Spin-1 Ising chain, with J₁, J₂, K₁, L and D

An infinite chain has spins S = 0 or ±1. The energy is the sum over i of w = J₁Sᵢ₋₁Sᵢ + J₂Sᵢ₋₂Sᵢ + K₁Sᵢ₋₁²Sᵢ² + LSᵢ₋₂Sᵢ₋₁²Sᵢ + DSᵢ². Bound the least energy per site, E₀, over all sequences, for (J₁, J₂, K₁, L, D) = (−4, −3, 1, 4, 2), (2, 2, 1, −1, −2) and (1, −1, 1, 1, −1).

A sequence is a walk v → v′ on 9 states, the last two symbols, and w(x) is the cost of appending x. For any function u, u(v′) − u(v) telescopes, so E₀ ≥ min [w + u(v′) − u(v)] over all steps. Any cycle's mean cost is an upper bound, and the best u reaches the minimum mean cycle.

For (−4, −3, 1, 4, 2), no step is cheaper than appending − to +−, so E₀ ≥ −4 + 3 + 1 − 4 + 2 = −2. Let fₖ(v) = min [w + fₖ₋₁(v′)], with f₀ = 0, be the least cost of k steps from v.

v | w(+) | w(0) | w(−) | f₁ | f₂ | f₃ | f₄
++ | 0 | 0 | 6 | 0 | −1 | −2 | −2
+0 | −1 | 0 | 5 | −1 | −2 | −2 | −3
+− | 8 | 0 | −2 | −2 | −2 | −3 | −4
0+ | −1 | 0 | 7 | −1 | −1 | −2 | −3
00 | 2 | 0 | 2 | 0 | 0 | 0 | 0
0− | 7 | 0 | −1 | −1 | −1 | −2 | −3
−+ | −2 | 0 | 8 | −2 | −2 | −3 | −4
−0 | 5 | 0 | −1 | −1 | −2 | −2 | −3
−− | 6 | 0 | 0 | 0 | −1 | −2 | −2

Cutting the walk into free pieces of k steps gives E₀ ≥ min fₖ/k = −2, −1, −1, −1. Karp's algorithm finds the cycle (++0), which gives E₀ ≤ −2/3, leaving gaps of 15%, 3.8%, 3.8%, 3.8%. Gaps are relative to the full range of the energy per site, from the minimum to the maximum mean cycle, 26/3. Take u = min [fₖ + (2/3)k] over k = 0 to 4. Then no excess Δ = w + u(v′) − u(v) + 2/3 is negative:

v | u | Δ(+) | Δ(0) | Δ(−)
++ | 0 | 2/3 | 0 | 16/3
+0 | −2/3 | 0 | 4/3 | 6
+− | −4/3 | 26/3 | 4/3 | 0
0+ | −1/3 | 0 | 1/3 | 20/3
00 | 0 | 7/3 | 2/3 | 7/3
0− | −1/3 | 20/3 | 1/3 | 0
−+ | −4/3 | 0 | 4/3 | 26/3
−0 | −2/3 | 6 | 4/3 | 0
−− | 0 | 16/3 | 0 | 2/3

Δ vanishes along +0 → 0+ → ++ → +0, which repeats (++0), so E₀ = (J₁ + J₂ + K₁ + 2D)/3 = −2/3. The only other such cycle, (0−−), shares no state with it, so there is no residual entropy. Now vary K₁ alone. As E₀ is concave, certificates at the crossings and limits (not shown) prove the whole table.

a ground state | E₀ | range
(+) | K₁ − 1 | K₁ ≤ 0
(++0) | (K₁ − 3)/3 | 0 ≤ K₁ ≤ 3/2
(+0) | −1/2 | K₁ ≥ 3/2

For (2, 2, 1, −1, −2), no step is cheaper than appending − to ++, so E₀ ≥ −2 − 2 + 1 + 1 − 2 = −4.

v | w(+) | w(0) | w(−) | f₁ | f₂ | f₃ | f₄
++ | 2 | 0 | −4 | −4 | −6 | −8 | −11
+0 | 0 | 0 | −4 | −4 | −7 | −9 | −11
+− | −2 | 0 | 0 | −2 | −4 | −7 | −9
0+ | 1 | 0 | −3 | −3 | −5 | −7 | −10
00 | −2 | 0 | −2 | −2 | −5 | −7 | −9
0− | −3 | 0 | 1 | −3 | −5 | −7 | −10
−+ | 0 | 0 | −2 | −2 | −4 | −7 | −9
−0 | −4 | 0 | 0 | −4 | −7 | −9 | −11
−− | −4 | 0 | 2 | −4 | −6 | −8 | −11

So E₀ ≥ min fₖ/k = −4, −7/2, −3, −11/4. Karp's algorithm finds the cycle (+0−), which gives E₀ ≤ −7/3, leaving gaps of 38%, 27%, 15%, 9.6%. Gaps are relative to the full range, 13/3. Take u = min [fₖ + (7/3)k] over k = 0 to 4. Then no excess Δ = w + u(v′) − u(v) + 7/3 is negative:

v | u | Δ(+) | Δ(0) | Δ(−)
++ | −5/3 | 13/3 | 5/3 | 0
+0 | −7/3 | 4 | 13/3 | 0
+− | 0 | 1/3 | 0 | 2/3
0+ | −2/3 | 7/3 | 2/3 | 0
00 | −1/3 | 0 | 7/3 | 0
0− | −2/3 | 0 | 2/3 | 7/3
−+ | 0 | 2/3 | 0 | 1/3
−0 | −7/3 | 0 | 13/3 | 4
−− | −5/3 | 0 | 5/3 | 13/3

Δ vanishes along 0− → −+ → +0 → 0−, which repeats (+0−), so E₀ = (K₁ + 2D − J₁ − J₂)/3 = −7/3. The only other such cycle, (+−0), shares no state with it, so there is no residual entropy. Now vary D alone.

a ground state | E₀ | range
(+−) | D | D ≤ −3
(+0−) | (2D − 3)/3 | −3 ≤ D ≤ 0
(+0−0) | (D − 2)/2 | 0 ≤ D ≤ 2
(0) | 0 | D ≥ 2

For (1, −1, 1, 1, −1), no step is cheaper than appending + to +0, so E₀ ≥ −1 − 1 = −2.

v | w(+) | w(0) | w(−) | f₁ | f₂ | f₃ | f₄
++ | 1 | 0 | −1 | −1 | −2 | −3 | −4
+0 | −2 | 0 | 0 | −2 | −3 | −4 | −5
+− | −1 | 0 | 1 | −1 | −2 | −3 | −4
0+ | 1 | 0 | −1 | −1 | −2 | −3 | −4
00 | −1 | 0 | −1 | −1 | −2 | −3 | −4
0− | −1 | 0 | 1 | −1 | −2 | −3 | −4
−+ | 1 | 0 | −1 | −1 | −2 | −3 | −4
−0 | 0 | 0 | −2 | −2 | −3 | −4 | −5
−− | −1 | 0 | 1 | −1 | −2 | −3 | −4

So E₀ ≥ min fₖ/k = −2, −3/2, −4/3, −5/4. Karp's algorithm finds the cycle (+0), which gives E₀ ≤ −1, leaving gaps of 50%, 25%, 17%, 13%. Gaps are relative to the full range, 2. Take u = min [fₖ + k] over k = 0 to 4. Then no excess Δ = w + u(v′) − u(v) + 1 is negative:

v | u | Δ(+) | Δ(0) | Δ(−)
++ | 0 | 2 | 0 | 0
+0 | −1 | 0 | 2 | 2
+− | 0 | 0 | 0 | 2
0+ | 0 | 2 | 0 | 0
00 | 0 | 0 | 1 | 0
0− | 0 | 0 | 0 | 2
−+ | 0 | 2 | 0 | 0
−0 | −1 | 2 | 2 | 0
−− | 0 | 0 | 0 | 2

Δ vanishes along +0 → 0+ → +0, which repeats (+0), so E₀ = (J₂ + D)/2 = −1. Other cycles, such as (+−), (0−), (+0+−) and (+−0−), have no excess either. In all, 10 steps on 6 states lie on such cycles. The largest eigenvalue of their adjacency matrix is the root 1.6180 of x² − x − 1, whose logarithm, 0.481, is the residual entropy per site. Now vary J₂ alone.

a ground state | E₀ | range
(+−) | J₂ | J₂ ≤ −1
(+0+−0−) | (J₂ − 2)/3 | −1 ≤ J₂ ≤ −1/4
(++−−) | −1 − J₂ | J₂ ≥ −1/4